E⊗e Jahn–Teller model with spin–orbit splitting: second level of a sector

A doublet (σz = ±1, σ₊ = σ₋† = |↑⟩⟨↓|) couples to the two circular components a and b of an untruncated vibration. In units of a's quantum,
H = a†a + b†b + 0.25σz + 1.5(aσ₊ + a†σ₋) + 1.5(b†σ₊ + bσ₋).
Enclose the second-lowest eigenvalue E among the states that H connects to |0,0,↓⟩ (no quanta in a, none in b).

Bounds are rounded outwards (lower ones down, upper ones up). Gaps come from the printed numbers.

aσ₊ annihilates |0,0,↓⟩, and b†σ₊ and a†σ₋ alternately generate |0,0,↓⟩, |0,1,↑⟩, |1,1,↓⟩, |1,2,↑⟩, |2,2,↓⟩, …. In this chain d(n) = ⟨n|H|n⟩ and β(n) = ⟨n−1|H|n⟩², counting sites from 0.
|j,j,↓⟩: d(2j) = j + j − 0.25 = 2j − 0.25, β(2j) = 2.25j.
|j,j+1,↑⟩: d(2j+1) = j + (j+1) + 0.25 = 2j + 1.25, β(2j+1) = 2.25(j+1).
Thus d = −0.25, 1.25, 1.75, 3.25, 3.75, 5.25, 5.75, 7.25, … and β = 0, 2.25, 2.25, 4.5, 4.5, 6.75, 6.75, 9, ….

For any weight q > 0, a link can lower the energy by at most qψ(n)² + (β/q)ψ(n−1)², by a completed square. So H ≥ diag R, with R(n) = d(n) − q(n) − β(n+1)/q(n+1) and q(0) = 0. For the tail, q(2j) = 1.25j and q(2j+1) = 1.25(j+1) give
R(2j) = 2j − 0.25 − 1.25j − 1.8 = 0.75j − 2.05,
R(2j+1) = 2j + 1.25 − 1.25(j+1) − 1.8 = 0.75j − 1.8.
Beyond site 9, R(n) ≥ R(10) = 1.7 ≥ x = −0.415, so there the pivots of H − x, eliminated inwards by p(n) = d(n) − x − β(n+1)/p(n+1), are at least q(n). From q(10) = 6.25, rounding down:
p(9): 9.665 − 11.25/6.25 → 7.865
p(8): 8.165 − 11.25/7.865 → 6.734
p(7): 7.665 − 9/6.734 → 6.328
p(6): 6.165 − 9/6.328 → 4.742
p(5): 5.665 − 6.75/4.742 → 4.241
p(4): 4.165 − 6.75/4.241 → 2.573
p(3): 3.665 − 4.5/2.573 → 1.916
p(2): 2.165 − 4.5/1.916 → −0.184
p(1): 1.665 + 2.25/0.184 → 13.893
p(0): 0.165 − 2.25/13.893 → 0.003
With one negative pivot, Sylvester's law of inertia allows at most one level below x, so E ≥ −0.415.

Cutting the chain after site 9 can only raise each level (Ritz). At x = −0.412, rounding up:
p(9): 9.662 → 9.662
p(8): 8.162 − 11.25/9.662 → 6.998
p(7): 7.662 − 9/6.998 → 6.376
p(6): 6.162 − 9/6.376 → 4.751
p(5): 5.662 − 6.75/4.751 → 4.242
p(4): 4.162 − 6.75/4.242 → 2.571
p(3): 3.662 − 4.5/2.571 → 1.912
p(2): 2.162 − 4.5/1.912 → −0.191
p(1): 1.662 + 2.25/0.191 → 13.443
p(0): 0.162 − 2.25/13.443 → −0.005
Two are negative, so E < −0.412.

Likewise, with more digits and enough sites to converge, for levels 1 to 3:
level | uncoupled | lower | upper
1 | −0.25 | −1.5531 | −1.5530
2 | 1.25 | −0.4139 | −0.4138
3 | 1.75 | 0.8046 | 0.8047
Levels 1 and 2 stay at least 1.13 apart.

Levels 1 to 3 have the mean spacing D ≈ 1.18. Each row is a separate certificate, whose pivots keep more digits than the worked ones.
last site kept | lower (pivots) | upper (chain cut there) | gap/D | time
1 | −1.30 (tail) | 2.18 | 2.9 | 4 ms
3 | −0.55 (tail) | 0.07 | 0.53 | 3 ms
5 | −0.443 | −0.348 | 0.081 | 3 ms
7 | −0.4163 | −0.4094 | 0.0058 | 4 ms
10 | −0.413898 | −0.413865 | 2.8e-5 | 5 ms
13 | −0.413887164 | −0.413887116 | 4.1e-8 | 4 ms
(tail): set by the least R further out.

The uncertified eigenvector's largest weights are 27% on |0,0,↓⟩, 26% on |1,2,↑⟩ and 21% on |1,1,↓⟩, with ⟨a†a⟩ ≈ 1.02, ⟨b†b⟩ ≈ 1.35 and ⟨σz⟩ ≈ −0.343.